Bosons with density-assisted hopping on the fluorite lattice at filling 1/2

Each site of the infinite fluorite lattice (fcc A sites, bonded to B sites in all the tetrahedral holes) holds any number of bosons, n = b†b. An A site (1/3 of all) has 8 neighbours, and a B site has 4 neighbours.
H = −Σ_⟨ij⟩ K_ij + Σ u_i, with K_ij = b_i†b_j + 0.1b_i†(n_i + n_j)b_j + h.c. and u = 6n(n − 1).
Bound e, the lowest energy per site at mean density ⟨n⟩ = 1/2.

Bounds and percentage ranges are rounded outwards (lower ends down, upper ends up). Gaps and other percentages come from the printed numbers.

Anderson's bound writes H as a sum of overlapping cluster Hamiltonians h, each at least its lowest level. A chemical potential handles the density: replacing u by v = u + 2.3n shifts e by 1.15. Each h conserves N = Σ n, so small N can be diagonalized (levels at or near the minimum are rounded down, to certified floors). For the tail of large N, h is bounded by a sum of one-site floors, since K_ij ≤ κ_i + κ_j with κ = 0.9n + 0.2n².
A bond, from A to B, has h = −K₁₂ + (1/8)v₁ + ¼v₂. On |0, 2⟩, |1, 1⟩, |2, 0⟩ it is [4.15, −1.1√2, 0; −1.1√2, 0.8625, −1.1√2; 0, −1.1√2, 2.075]. For N = 0…3 the lowest levels are 0, −0.5791, −0.567, 0.268. For whole n the floor is 0.55n² − 1.3625n ≥ 2n − 5.1375 on A and 1.3n² − 1.825n ≥ 2n − 2.525 on B, so h ≥ 2N − 7.6625, which is at least 0.3375 from N = 4 on. So e ≥ −1.15 + 8/3 × (−0.5791) ≥ −2.695.

For the star of bonds around an A site, let h be u + 2.59n at the centre, plus the mean of 2u + 5.18n − 8K over its 8 neighbours. For N = 0…7 the lowest levels are 0, −1.372, −2.173, −2.655, −2.8833, −2.88, −2.645, −2.166, and none is below −1.411 from there to N = 12. For whole n the floor is 4.4n² − 10.61n ≥ 2.1n − 8.31 on the centre and 1.3n² − 1.7525n ≥ 2.1n − 2.5525 on each of 8 tips, so h ≥ 2.1N − 28.73, which is at least −1.43 from N = 13 on. The stars add up to H with u replaced by u + 2.59n, so e ≥ −1.295 + 1/3 × (−2.8833) ≥ −2.257.

Trial states bound e from above. The best Gutzwiller product of one-site states that was found has probabilities P(0), P(1), … ≈ 0.444, 0.480, 0.072, 0.004, <0.001, … with |⟨b⟩| = 0.75 on A, and 0.594, 0.380, 0.025, 0.001, <0.001, … with |⟨b⟩| = 0.62 on B. From its unrounded amplitudes, on-site energy 0.5491 and hopping −2.6618 give e ≤ −2.112. Products of clusters of 2 and 1 sites, holding 1/8 of the bonds, give −2.116. Those of 4 sites, holding 5/16 of the bonds, give −2.122.

In the table, a cluster's bonds first have equal weights within a class, each with its share of its ends. Then each u, n and bond gets its own weight. The chemical potential is optimized for every entry. Sectors up to the listed N (lower for a row's smaller clusters) are certified one by one, on symmetric states, which hold the lowest level by Perron–Frobenius. Gaps from the reweighted bounds to −2.122 are relative to T = 2.66, the size of the hopping energy in the cluster product.
clusters | sites | N ≤ | states in the largest sector | e ≥ (equal) | e ≥ (reweighted) | gap | seconds
bonds | 2 | 24 | 25 | −2.693 | −2.693 | 21% | 0.06
4-rings | 4 | 8 | 55 | −2.395 | −2.395 | 10% | 0.05
two 4-rings on one bond | 6 | 12 | 3164 | −2.317 | −2.308 | 7.0% | 0.6
stars | 9, 5 | 17 | 1025 | −2.281 | −2.257 | 5.1% | 0.5

Once averaged over the lattice's symmetries, a state has the same ⟨n⟩, ⟨u⟩ and ⟨K⟩ throughout each class, and reweighting exploits that. The optimum of the equally weighted stars has these uncertified averages:
part | averages | its best share of the class's u or K
α: 1 A site of degree 8 | ⟨n⟩ = 0.65, ⟨u⟩ = 0.88 | 0.99
β: 8 B sites of degree 1 | ⟨n⟩ = 0.42, ⟨u⟩ = 0.23 | 0.99
8 bonds α–β | ⟨K⟩ = 1.01 | 0.99
γ: 1 B site of degree 4 | ⟨n⟩ = 0.45, ⟨u⟩ = 0.26 | 0.01
δ: 4 A sites of degree 1 | ⟨n⟩ = 0.64, ⟨u⟩ = 0.68 | 0.01
4 bonds γ–δ | ⟨K⟩ = 1.03 | 0.01
After reweighting, and leaving out any cluster whose bonds get almost no weight, ⟨u⟩ = 0.94 on A sites, ⟨u⟩ = 0.23 on B sites and ⟨K⟩ = 1.02 on bonds. Leaving the weights of n, of u or of the bonds unoptimized gives −2.272, −2.279 or −2.277. With all weights free, also making equivalent sites agree on every P(n) up to n = 4 adds nothing visible. Thus −2.257 ≤ e ≤ −2.122, and the Gutzwiller bound is too high by 0.37% to 5.5% of T.

With the hopping scaled by s, using reweighted stars:
s | e ≥ | Gutzwiller e ≤ | its largest |⟨b⟩|
1/4 | −0.436 | −0.386 | 0.59
1/2 | −0.976 | −0.883 | 0.67
3/4 | −1.593 | −1.468 | 0.72
5/4 | −2.949 | −2.793 | 0.78
As e is concave in s, the true hopping energy at s = 1 is at least (−2.949 + 2.122)/0.25 = −3.308 and at most (−2.122 + 0.976)/0.5 = −2.292.